Temple's bound for H₅⁴⁺ as a piece of the face-centred cubic lattice

Nuclei 1–5, each of charge 1, are fixed at (0,0,0), (1,1,0), (1,2,1), (2,1,1) and (3,2,1), in units of 3/√2. An electron in ℝ³, at distances r₁, …, r₅ from them, has H = −½Δ − 1/r₁ − … − 1/r₅ in atomic units. We enclose its ground energy E from a trial function's mean ⟨H⟩ and variance σ².

Bounds are rounded outwards (lower ones down, upper ones up), and gaps come from the printed numbers. Each basis's ⟨H⟩ and Eckart's numerator are rounded up, and ρ and Eckart's denominator down.

The point group is C₁, and no two sites are equivalent. The distances, which the sums use unrounded, are
site | to 1 | to 2 | to 3 | to 4 | to 5 | others' charge/distance, summed | ⟨H⟩ in its 1s orbital
1 | 0 | 3 | 5.20 | 5.20 | 7.94 | 0.844 | −1.34
2 | 3 | 0 | 3 | 3 | 5.20 | 1.19 | −1.68
3 | 5.20 | 3 | 0 | 3 | 4.24 | 1.09 | −1.59
4 | 5.20 | 3 | 3 | 0 | 3 | 1.19 | −1.68
5 | 7.94 | 5.20 | 4.24 | 3 | 0 | 0.887 | −1.38

If ρ is at most the next level, then ⟨(H−E)(H−ρ)⟩ ≥ 0, so E ≥ ⟨H⟩ − σ²/(ρ − ⟨H⟩) once ⟨H⟩ < ρ. Birman–Schwinger with N Sturmian shells on each of the 5 sites and a bounded tail certifies these floors under the first three levels:
N | lowest | second | third | time
2 | −2.76 | −2.74 | −2.73 | 60 ms
4 | −1.95 | −1.79 | −1.72 | 0.1 s
6 | −1.86 | −1.64 | −1.55 | 0.4 s
8 | −1.84 | −1.61 | −1.52 | 2.0 s
9 | −1.836 | −1.601 | −1.505 | 4.6 s
So take ρ = −1.61.

As a first trial function u, add up
e^(−0.8r₁²);
2e^(−0.1r₂²) + 10e^(−0.8r₂²);
e^(−0.1r₃²) + 6e^(−0.8r₃²);
2e^(−0.1r₄²) + 10e^(−0.8r₄²);
2e^(−0.8r₅²).
With T = −½Δ and V = T − H, normalized u has ⟨T⟩ = 0.365, ⟨V⟩ = 2.095, ‖Tu‖² = 0.5497, 2⟨Tu,Vu⟩ = 2.3275 and ⟨V²⟩ = 5.1489. So ⟨H⟩ is in [−1.731, −1.730] and σ² = ‖Hu‖² − ⟨H⟩² ≈ 0.5497 − 2.3275 + 5.1489 − 2.9954, from unrounded integrals, is at most 0.376, which gives E ≥ −1.731 − 0.376/0.12 ≥ −4.87.

Now give each site Gaussians with exponents 0.02×2.5ʲ, j = 0–31 for s, 1–10 for p, 1–6 for d and 2–4 for f; the interval integrals take 22 s. Temple uses the Ritz vector, and Lehmann's bound is Temple's maximized over the basis, which grows in j or in angular momentum, whichever gives the smaller σ². The split is the percentage of σ² within 0.12 of a site, from 0.12 to 1.2, and beyond 1.2 (uncertified).
basis | size | ⟨H⟩ | σ² ≤ | split | Temple | Lehmann | its gap/(−E)
s, j≤3 | 20 | −1.748 | 0.301 | 33/52/15 | −3.93 | −3.79 | 112%
s, j≤6 | 35 | −1.798 | 0.229 | 74/17/9 | −3.02 | −2.83 | 56%
s, j≤10 | 55 | −1.800 | 0.0735 | 56/16/28 | −2.19 | −2.15 | 19%
s, j≤15 | 80 | −1.800 | 0.0371 | 13/31/56 | −2.00 | −1.98 | 9.8%
sp, j≤15 | 230 | −1.8272 | 0.00648 | 61/10/29 | −1.858 | −1.856 | 1.6%
sp, j≤20 | 255 | −1.8272 | 0.00300 | 15/23/62 | −1.842 | −1.841 | 0.75%
spd, j≤20 | 405 | −1.82833 | 0.000655 | 62/14/24 | −1.8314 | −1.8311 | 0.15%
spd, j≤25 | 430 | −1.82833 | 0.000306 | 18/30/52 | −1.8298 | −1.8295 | 0.064%
spdf, j≤25 | 535 | −1.828377 | 7.55×10⁻⁵ | 60/19/21 | −1.82873 | −1.82866 | 0.015%
spdf, j≤31 | 565 | −1.828377 | 3.74×10⁻⁵ | 18/39/43 | −1.82855 | −1.82849 | 0.0062%
In the last row Temple's bound is 3.74×10⁻⁵/0.218 ≈ 0.00017 under ⟨H⟩, and beats the Sturmian floor −1.836.

Raising the top exponent from 4.9 to 191 divides σ² by 3.1 and lifts Temple's bound by 0.83, while the unrounded ⟨H⟩ moves by 0.002. A missing cusp costs variance in proportion to (charge × ψ)² at the site. The best ψ has |ψ| = 0.044 at {1}, |ψ| = 0.33 at {2}, |ψ| = 0.25 at {3}, |ψ| = 0.35 at {4} and |ψ| = 0.063 at {5}, which, counting every site, predicts shares of 1%, 36%, 21%, 41% and 1%; within 0.12 of the sites, the row s, j≤6 has 1%, 39%, 19%, 40% and 1% (rounded to total 100%).

Leaving out some of the 565 functions moves the two unrounded bounds as follows:
left out | ⟨H⟩ rises by | Lehmann falls by
j>10 | 7.4×10⁻⁶ | 0.16
exponents up to 0.05 | 3.7×10⁻⁷ | 6.0×10⁻⁶
p | 0.0031 | 0.031
d | 0.00063 | 0.0069
f | 4.2×10⁻⁵ | 0.00076
those on {1} | 0.00042 | 0.0013
those on {2} | 0.021 | 0.020
those on {3} | 0.011 | 0.036
those on {4} | 0.022 | 0.027
those on {5} | 0.00086 | 0.0022

The second level's floor from N = 2, −2.74, is under E itself and can't serve as ρ. With ρ = −1.79 from N = 4, Temple's last gap would be 0.00097 in place of 0.00017. Lehmann's method with two levels under ρ = −1.51 gives E ≥ −1.82845. Its floor for the second level, with the second Ritz value, puts that level in [−1.58824, −1.58799], which is [0.24013, 0.24046] above E. By Eckart's inequality, at most (⟨H⟩ − E)/(ρ − E) ≤ 7.3×10⁻⁵/0.218 ≤ 0.00034 of the last Ritz vector's squared norm lies outside the true state. Altogether −1.82845 ≤ E ≤ −1.828377.